BC¹⁰⁺ at a bond length of 3, 5dπ state: a lower bound for an excited state, by cutting at its nodes

An electron moves around two fixed nuclei on the z axis: A, of charge 6, at z = −1.5, and B, of charge 5, at z = 1.5. Its distances are a from A and b from B. In atomic units, without the constant Coulomb energy between A and B,
  H = −∇²/2 + V, with V = −6/a − 5/b.
Use the prolate spheroidal coordinates λ = (a + b)/3 and μ = (a − b)/3, and let p = λ² − μ², so that λ ≥ 1, −1 ≤ μ ≤ 1 and V = 2μ/(3p) − 22λ/(3p). The eigenfunctions with angular momentum 1 about the axis can be taken to be (x + iy) times a function of λ times a function of μ. E is the energy of the one with two nodes in λ and one node in μ, named here by its united-atom limit. Numerically, E ≈ −1.95131 (computed). The task is to prove E ≥ −1.96 without a basis set.

With the factor x + iy taken out, 4.5p(H + 1.96) acts as the sum of
  L = −(λ² − 1)∂²/∂λ² − 4λ∂/∂λ + 8.82λ² − 33λ and
  M = −(1 − μ²)∂²/∂μ² + 4μ∂/∂μ + 3μ − 8.82μ².
Let F be L's eigenvalue with two nodes, and G be M's with one node. If −1.96 is replaced by a higher energy, F + G falls, because p > 0, and it vanishes at E. So the claim is that F + G ≥ 0. Numerically F ≈ −0.425 and G ≈ 0.596, so the two lower bounds can afford to lose 0.171 between them.

To bound an eigenvalue with n nodes, cut the range at any n points. Vanishing there is n conditions, so by the min–max principle the eigenvalue is at least the lowest of the pieces' own lowest eigenvalues, for functions that vanish at the cuts. Nothing is lost if the cuts are at the true nodes. By Barta's inequality, a piece's lowest eigenvalue is at least the infimum of w = Lφ/φ, or Mφ/φ, for any smooth φ that is positive inside it. Take φ to be exp(−S) times a factor that vanishes at the cuts, with separate coefficients in S on each piece. Each round works on one variable, and first tries moving its cuts, if any are free to move. If there are none, or that wins back too little of the loss, it adds a term instead. The terms to try are drawn at random from a short list, with some constants sized from the computed mean of λ on its outermost piece. They are judged by the total over the pieces, since moving the cuts can share out a gain. Optimized values are only computed. The losses come from the printed numbers, as does the final percentage, which is rounded up.

A hydrogen-like 5d orbital with this energy has its radial nodes at r ≈ 1.10 and 2.44. At that distance from the axis in the midplane, λ = √(1 + 4r²/9), so first cut at λ = 1.2 and 1.9. With only λ in S, some piece has no bound (computed), so include ln(λ) too.
On 1 ≤ λ ≤ 1.2, with φ = (1.2 − λ) exp(−αλ − β ln(λ)),
  w = −β(λ² − 1)/λ² + 4β + (4α − 33)λ + 8.82λ² − 2β(λ² − 1)/(λ(1.2 − λ)) − 2α(λ² − 1)/(1.2 − λ) + 4λ/(1.2 − λ) − (β/λ + α)²(λ² − 1).
The best choice is α ≈ 8.00 and β ≈ −3.29, for which inf w ≈ 14.7.
On 1.2 ≤ λ ≤ 1.9, with φ = (1.9 − λ)(λ − 1.2) exp(−αλ − β ln(λ)),
  w = −β(λ² − 1)/λ² + 4β + (4α − 33)λ + 8.82λ² + 2β(3.1 − 2λ)(λ² − 1)/(λ(1.9 − λ)(λ − 1.2)) − (2 + 12.4λ − 10λ²)/((1.9 − λ)(λ − 1.2)) + 2α(3.1 − 2λ)(λ² − 1)/((1.9 − λ)(λ − 1.2)) − (β/λ + α)²(λ² − 1).
The best choice is α ≈ −0.643 and β ≈ 5.61, for which inf w ≈ −4.3.
On λ ≥ 1.9, with φ = (λ − 1.9) exp(−αλ − β ln(λ)),
  w = −β(λ² − 1)/λ² + 4β + (4α − 33)λ + 8.82λ² + 2β(λ² − 1)/(λ(λ − 1.9)) + 2α(λ² − 1)/(λ − 1.9) − 4λ/(λ − 1.9) − (β/λ + α)²(λ² − 1).
The best choice is α ≈ 2.96 and β ≈ −2.51, for which inf w ≈ −8.2.

First cut μ at the node of the united atom's spherical harmonic, μ = 0.
On −1 ≤ μ ≤ 0, with φ = −μ exp(−αμ),
  w = 2α(1 − μ²)/μ + 4 − α²(1 − μ²) + (3 − 4α)μ − 8.82μ².
The best choice is α ≈ 0.000, for which inf w ≈ −7.8.
On 0 ≤ μ ≤ 1, with φ = μ exp(−αμ),
  w = 2α(1 − μ²)/μ + 4 − α²(1 − μ²) + (3 − 4α)μ − 8.82μ².
The best choice is α ≈ 0.000, for which inf w ≈ −1.8.

Round 1. The bounds lose 7.8 on F and 8.4 on G, so work on G. The lowest piece is −1 ≤ μ ≤ 0. A piece's level rises as it shrinks, so adjust the cut numerically, towards equal bounds. Rounded, the new cut is at μ = −0.24, and inf w on the pieces is −4.5 and −4.6.

Round 2. The bounds lose 7.8 on F and 5.2 on G, so work on F. The lowest piece is λ ≥ 1.9. A piece's level rises as it shrinks, so adjust the cuts numerically, towards equal bounds. Rounded, the new cuts are at λ = 1.338 and 2.166, and inf w on the pieces is −0.89, −0.96 and −0.93.

Round 3. The bounds lose 0.54 on F and 5.2 on G, so work on G. An attempt to move the cut gains little. The piece whose bound is furthest below its own computed level is −0.24 ≤ μ ≤ 1, where the best S is about 0.51μ, for which w is 3.7, 3.9, 2.6, −0.3 and −3.0 at μ = −0.2, 0.1, 0.4, 0.7 and 0.9. Try another term in S:
  term | inf w on each piece
  ln(1 + μ²) | −1.35, 0.19
  1/(2 + μ) | −1.32, 0.74
  1/(2 − μ) | −0.91, 0.29
  ln(2 + μ) | −1.20, 0.86
Keep ln(2 + μ), which has the highest total, so that S = αμ + β ln(2 + μ).

Round 4. The bounds lose 0.54 on F and 1.8 on G, so work on G. The lowest piece is −1 ≤ μ ≤ −0.24. A piece's level rises as it shrinks, so adjust the cut numerically, towards equal bounds. Rounded, the new cut is at μ = −0.38, and inf w on the pieces is 0.415 and 0.419.

Round 5. The bounds lose 0.54 on F and 0.18 on G, so work on F. An attempt to move the cuts gains little. The piece whose bound is furthest below its own computed level is λ ≥ 2.166, where the best S is about 2.9698λ − 3.06 ln(λ), for which w is 74.66, 1.60, −0.60, 4.37 and 14.63 at λ = 2.2, 2.5, 3.2, 4.8 and 7.9. Try another term in S:
  term | inf w on each piece
  λ² | −0.82, −0.94, −0.93
  ln(5 + λ) | −0.82, −0.93, 0.15
  λ³ | −0.82, −0.94, −0.93
  1/λ | −0.83, −0.93, 0.21
  1/(5 + λ) | −0.82, −0.93, 0.17
On the unbounded piece, λ² or λ³ would send w to −∞, so neither is ever used there, and the last entry in such a row is just the old bound.
Keep 1/λ, which has the highest total, so that S = αλ + β ln(λ) + γ/λ.

Round 6. The bounds lose 0.51 on F and 0.18 on G, so work on F. The lowest piece is 1.338 ≤ λ ≤ 2.166. A piece's level rises as it shrinks, so adjust the cuts numerically, towards equal bounds. Rounded, the new cuts are at λ = 1.3328 and 2.1457, and inf w on the pieces is −0.465, −0.458 and −0.464.

Round 7. The bounds lose 0.040 on F and 0.18 on G, so work on G. An attempt to move the cut gains little. The piece whose bound is furthest below its own computed level is −0.38 ≤ μ ≤ 1, where the best S is about −3.869μ + 9.1 ln(2 + μ), for which w is 13.98, 0.85, 0.43, 0.53 and 0.48 at μ = −0.3, 0, 0.3, 0.6 and 0.9. Try another term in S:
  term | inf w on each piece
  1/(2 − μ) | 0.585, 0.519
  ln(1 + μ²) | 0.577, 0.523
  ln(2 − μ) | 0.587, 0.530
  μ⁶ | 0.552, 0.482
Keep ln(2 − μ), which has the highest total, so that S = αμ + β ln(2 + μ) + γ ln(2 − μ).

The bounds are now about −0.465 and 0.530, whose sum is safely positive. So it is enough to prove F ≥ −0.5 and G ≥ 0.5. On each piece, try subsets of the terms, and keep the fewest that leave room for rounding. Round their coefficients one at a time, optimizing the rest again. With these rounded coefficients, each piece's inequality is one for a polynomial on an interval, and is proved by Bernstein subdivision:
  1 ≤ λ ≤ 1.3328: φ = (1.3328 − λ) exp(−S) with S = 7.03λ − 7.1 ln(λ) − 3/λ gives w ≥ −0.5
  1.3328 ≤ λ ≤ 2.1457: φ = (2.1457 − λ)(λ − 1.3328) exp(−S) with S = 2.91λ − 1.24 ln(λ) − 0.4/λ gives w ≥ −0.5
  λ ≥ 2.1457: φ = (λ − 2.1457) exp(−S) with S = 2.653λ + 6.3/λ gives w ≥ −0.5
  −1 ≤ μ ≤ −0.38: φ = (−0.38 − μ) exp(−S) with S = 3.82μ + 7 ln(2 − μ) gives w ≥ 0.5
  −0.38 ≤ μ ≤ 1: φ = (0.38 + μ) exp(−S) with S = −2.13μ + 6 ln(2 + μ) + 0.8 ln(2 − μ) gives w ≥ 0.5
Hence F + G ≥ 0, and E ≥ −1.96, which is within 0.45% of the computed E.